Three different atoms in a one-dimensional trap

Atoms A, B and C of masses 6, 4 and 1 move on a continuous line, each in a harmonic trap with ħ = ω = 1. Pairs repel by gδ(x − x′), with g(AB) = 1, g(AC) = 0.5 and g(BC) = 2. E is the second level of odd parity of the internal motion, without the centre of mass's ½.

Bounds are rounded outwards (lower ones down, upper ones up). Gaps come from the printed numbers.

In mass-scaled coordinates this is a plane oscillator, where a pair of reduced mass μ makes a δ line of strength γ = g√μ: 1√(12/5) = 1.5492 for AB, 0.5√(6/7) = 0.46291 for AC and 2√(4/5) = 1.7889 for BC. Each ordering fills a wedge of angle φ, with cos²φ = (12/5) × (6/7)/6² = 2/35 (76.17°) for BAC, cos²φ = (12/5) × (4/5)/4² = 3/25 (69.73°) for ABC and cos²φ = (6/7) × (4/5)/1² = 24/35 (34.10°) for ACB. Free levels are 2, 2, 4, 4, 4, 4, 6, 6, …, and hard cores on all three pairs give 1 + 180°/69.73° in ABC, so 2 ≤ E ≤ 3.582.

In the free states with (1, 0) and (0, 1) quanta along and across AB, √π V = 1.5492 × [[1, 0], [0, 0]] + 0.46291 × [[2/35, 0.2321], [0.2321, 33/35]] + 1.7889 × [[3/25, −0.3250], [−0.3250, 22/25]] ≈ [[1.790, −0.474], [−0.474, 2.011]], with eigenvalues 1.414 and 2.387, so first order estimates 2 + 2.387/√π = 3.347.

Weinstein weakens each line by letting it act on only n Hermite modes. With G their free resolvent, each negative eigenvalue of 1/γ + G(ε) is a level lifted above ε. Take ε = 2.82 and the mode x exp(−x²/2), which leaves 1.32 for the motion across. On one line G = Γ(−0.41)/2Γ(0.09) = −0.173755. Between lines whose directions differ by θ, √π G = Σⱼ C(2j, j) 4⁻ʲ cos²ʲ⁻¹θ (cos²θ − 2j sin²θ)/(2j + 2 − ε):
AB and AC, θ = 76.17°: √(2/35) × [−1/0.82 − (32/35)/1.18 − (39/490)/3.18 − (1/175)/5.18 − 0.000382/7.18 + …], so the whole series gives G = −0.272502
AB and BC, θ = 69.73°: √(3/25) × [−1/0.82 − (41/50)/1.18 − (153/1000)/3.18 − 0.0232/5.18 − 0.00327/7.18 + …], so G = −0.384537
AC and BC, θ = 180° − 34.10°: −√(24/35) × [−1/0.82 + (1/35)/1.18 − (36/245)/3.18 − (216/1225)/5.18 − 0.161/7.18 + …], so G = 0.625979.
On AB, AC and BC, 1/γ + G = [[0.645497 − 0.173755, −0.272502, −0.384537], [−0.272502, 2.160247 − 0.173755, 0.625979], [−0.384537, 0.625979, 0.559017 − 0.173755]], with eigenvalues −0.011, 0.570 and 2.28. Of two free levels under 2.82, one can stay, so E ≥ 2.82. At 2.87, [[0.524, −0.268, −0.377], [−0.268, 2.038, 0.593], [−0.377, 0.593, 0.437]] lifts zero of two, too few.

Rayleigh–Ritz with polynomials in each wedge's polar coordinates gives upper bounds. Gaps are relative to the shift from 2, about 0.840.
n | trial functions | lower | upper | gap | time
1 | 6 | 2.82 | 3.02 | 24% | 0.13 s
2 | 18 | 2.8390 | 2.8418 | 0.33% | 0.15 s
4 | 60 | 2.83996 | 2.84012 | 0.019% | 0.19 s
8 | 126 | 2.840087 | 2.840109 | 0.0026% | 0.30 s
16 | 270 | 2.8401049 | 2.8401083 | 0.00040% | 0.61 s
32 | 432 | 2.84010764 | 2.84010821 | 6.8×10⁻⁵% | 1.6 s
So 2.84010764 ≤ E ≤ 2.84010821. Eight modes give 2.725 without AB (whose trial ⟨V⟩ is 0.146), 2.796 without AC (whose trial ⟨V⟩ is 0.054) and 2.546 without BC (whose trial ⟨V⟩ is 0.282).

The same methods enclose the other low levels of this symmetry.
level | free | bounds (lower at n = 8) | all cores hard
lowest | 2 | [2.507212, 2.507220] | 1 + 180°/76.17° ≈ 3.363 in BAC
third | 4 | [4.214333, 4.214337] | 3 + 180°/76.17° ≈ 5.363 in BAC
fourth | 4 | [4.445296, 4.445317] | 3 + 180°/69.73° ≈ 5.581 in ABC
fifth | 4 | [4.763608, 4.763673] | 1 + 360°/76.17° ≈ 5.726 in BAC
sixth | 4 | [4.851967, 4.851970] | 1 + 360°/69.73° ≈ 6.163 in ABC

Scaling all couplings:
g(AB), g(AC), g(BC) | lower at n = 16 | upper
0.1, 0.05, 0.2 | 2.1280005 | 2.1280007
0.5, 0.25, 1 | 2.5260447 | 2.5260457
2, 1, 4 | 3.1529438 | 3.1529506
10, 5, 20 | 3.4930357 | 3.4930455